Euler–Rayleigh sums for a confined well on the line

(a) A particle on the line is kept in |x| < 1, with ψ = 0 at |x| = 1. It has H = p² − λv, with ħ = 1 and v = |x|(1 − |x|). Enclose the coupling λ₁ above which it has a negative level. Also bound the next such coupling λ₂ with the same symmetry.
(b) Enclose the coupling λ₁ above which it has a negative level among odd states. The rest is as in (a).

Bounds are rounded outwards (lower ones down, upper ones up). Gaps and percentages come from the rounded numbers as printed.

(a) The lowest state f is even, so work on 0 < x < 1. The wall sets f(1) = 0. The regular solution of −f″ = λvf is Σ(−λ)ᵏfₖ, with f₀ = 1, and each xⁿ in vfₖ puts xⁿ⁺²/((n + 1)(n + 2)) into fₖ₊₁. With cₖ = fₖ(1), Σ(−λ)ᵏcₖ is entire of order ½ and equals Π(1 − λ/λⱼ). Newton's identities give sₖ = Σλⱼ⁻ᵏ, and sₖ^(−1/k) < λ₁ < sₖ₋₁/sₖ.

Order 1:
  f₁ = x³/6 − x⁴/12
  c₁ = 1/6 − 1/12 = 1/12
  s₁ = c₁ = 1/12
so λ₁ ≥ 12.

Order 2:
  f₂ = x⁶/180 − x⁷/168 + x⁸/672
  c₂ = 1/180 − 1/168 + 1/672 = 11/10080
  s₂ = c₁s₁ − 2c₂ = 1/144 − 11/5040 = 1/210
so λ₁ ≥ 14.491 and λ₁ ≤ 17.5.

Order 3:
  f₃ = x⁹/12960 − 29x¹⁰/226800 + x¹¹/14784 − x¹²/88704
  c₃ = 1/12960 − 29/226800 + 1/14784 − 1/88704 = 113/19958400
  s₃ = c₁s₂ − c₂s₁ + 3c₃ = 1/2520 − 11/120960 + 113/6652800 = 179/554400
so λ₁ ≥ 14.5766 and λ₁ ≤ 14.7487.

So 14.5766 ≤ λ₁ ≤ 14.7487, a gap of 1.2% of λ₁ itself. Numerically (uncertified) λ₁ ≈ 14.58221. On the same scale the lower bounds 12.0000, 14.4910 and 14.5766 miss it by 18%, 0.63% and 0.038%, and the upper bounds 17.5000 and 14.7487 by 20% and 1.1%.

Removing the first term from s₂, which works best, gives λ₂ ≥ (1/210 − 1/14.7487²)^(−1/2) ≥ 77.9, against about 141.5 (uncertified).

(b) Writing ψ = xf(|x|) makes f a radial function in 3 dimensions, with ∇²f = f″ + 2f′/x and weight x². Below, x stands for |x|. The regular solution of −∇²f = λvf is Σ(−λ)ᵏfₖ, with f₀ = 1, and each xⁿ in vfₖ puts xⁿ⁺²/((n + 2)(n + 3)) into fₖ₊₁.

Order 1:
  f₁ = x³/12 − x⁴/20
  c₁ = 1/12 − 1/20 = 1/30
  s₁ = c₁ = 1/30
so λ₁ ≥ 30.

Order 2:
  f₂ = x⁶/504 − x⁷/420 + x⁸/1440
  c₂ = 1/504 − 1/420 + 1/1440 = 1/3360
  s₂ = c₁s₁ − 2c₂ = 1/900 − 1/1680 = 13/25200
so λ₁ ≥ 44 and λ₁ ≤ 64.7.

Order 3:
  f₃ = x⁹/45360 − x¹⁰/25200 + 31x¹¹/1330560 − x¹²/224640
  c₃ = 1/45360 − 1/25200 + 31/1330560 − 1/224640 = 157/129729600
  s₃ = c₁s₂ − c₂s₁ + 3c₃ = 13/756000 − 1/100800 + 157/43243200 = 131/12012000
so λ₁ ≥ 45.09 and λ₁ ≤ 47.31.

So 45.09 ≤ λ₁ ≤ 47.31, a gap of 4.9% of λ₁ itself. Numerically (uncertified) λ₁ ≈ 45.244. On the same scale the lower bounds 30.00, 44.00 and 45.09 miss it by 34%, 2.7% and 0.34%, and the upper bounds 64.70 and 47.31 by 43% and 4.6%.

Removing the first term from s₂, which works best, gives λ₂ ≥ (13/25200 − 1/47.31²)^(−1/2) ≥ 120.3, against about 215.8 (uncertified).